Proving the ground-state spin of a seven-site cluster with 13 bonds as a site energy varies

The seven sites have one orbital each, and the 13 bonds are 1–2–…–7, 1–6, 1–7, 2–5, 2–7, 3–5, 4–7 and 5–7. The Hamiltonian is H = −t Σ hᵢⱼ + U Σ nᵢ↑nᵢ↓, where hᵢⱼ = Σσ (c†ᵢσ cⱼσ + h.c.) hops along a bond. Here t = 1 and U = 8, so energies are in units of t.

Let H(λ) be this Hamiltonian with the energy of sites 1 and 3 lowered by λ. E(S) is the finite model's lowest energy with eight electrons and total spin S. Which spin is lowest at each point of 4 ≤ λ ≤ 6?

Lower bounds are rounded down, intervals where the spin is proved are rounded inwards, and those that contain a crossing outwards. Percentages come from the printed intervals.

Values on a grid prove nothing in between, but each E is a minimum of functions linear in λ, and so is concave. It therefore lies above the chord through any two lower bounds, between their points, and below the straight line ⟨H(λ)⟩ of any one trial state, whose slope is that state's occupation of the shifted sites, with a minus sign. The lower bounds below come from verified Cholesky factorizations (the numbers of multiplets are 490 for S = 0 and 588 for S = 1; 0.5 s in all), and the lines from the lowest state at each point, rounded upwards.

λ | E(0) ≥ | line above E(0) | E(1) ≥ | line above E(1) | other spins ≥
4 | −7.5315 | 4.1638 − 2.9238λ | −7.3377 | 4.6372 − 2.9937λ | −6.7670
5 | −10.5087 | 4.6332 − 3.0283λ | −10.4270 | 5.5335 − 3.192λ | −9.7888
5.42 | −11.7894 | 4.8518 − 3.0703λ | −11.7875 | 6.0297 − 3.2872λ | −11.1004
5.5 | −12.0354 | 4.8965 − 3.0784λ | −12.0512 | 6.131 − 3.3058λ | −11.3532
6 | −13.5884 | 5.2392 − 3.1379λ | −13.7331 | 6.794 − 3.4211λ | −12.9546

The lines above E(0) from λ = 4 and 5 meet at λ ≈ 4.49187, at a height of −8.9695. The nearest rival chord, under E(1), is at −8.8572 there and clears both ends too, so S = 0 on that whole interval. Between λ = 5.42 and 5.5, the chord under E(1) minus the line 4.8518 − 3.0703λ above E(0) goes from 0.001726 to −0.01635, which gives S = 0 from 5.42 up to 5.4276. Between λ = 5.5 and 5.42, the chord under E(0) minus the line 6.131 − 3.3058λ above E(1) goes from 0.0155 to −0.002964, which gives S = 1 from 5.5 down to 5.433. The points were chosen one at a time, each near the middle of a long stretch that was still open. Using every interval's chords and the lines from its two ends, they decide this much:

point added | proved | share of the range left open
4 and 6 | S = 0 on (4, 4.7); S = 1 on (5.64, 6) | 47%
5 | S = 0 on (4, 5.29); S = 1 on (5.58, 6) | 15%
5.5 | S = 0 on (4, 5.4); S = 1 on (5.44, 6) | 2.0%
5.42 | S = 0 on (4, 5.4276); S = 1 on (5.4317, 6) | 0.21%

The singlet and the triplet cross somewhere in 5.4276 ≤ λ ≤ 5.4317. At λ = 5.42 their lines' slopes are −3.0703 and −3.2872, so raising λ favours the triplet.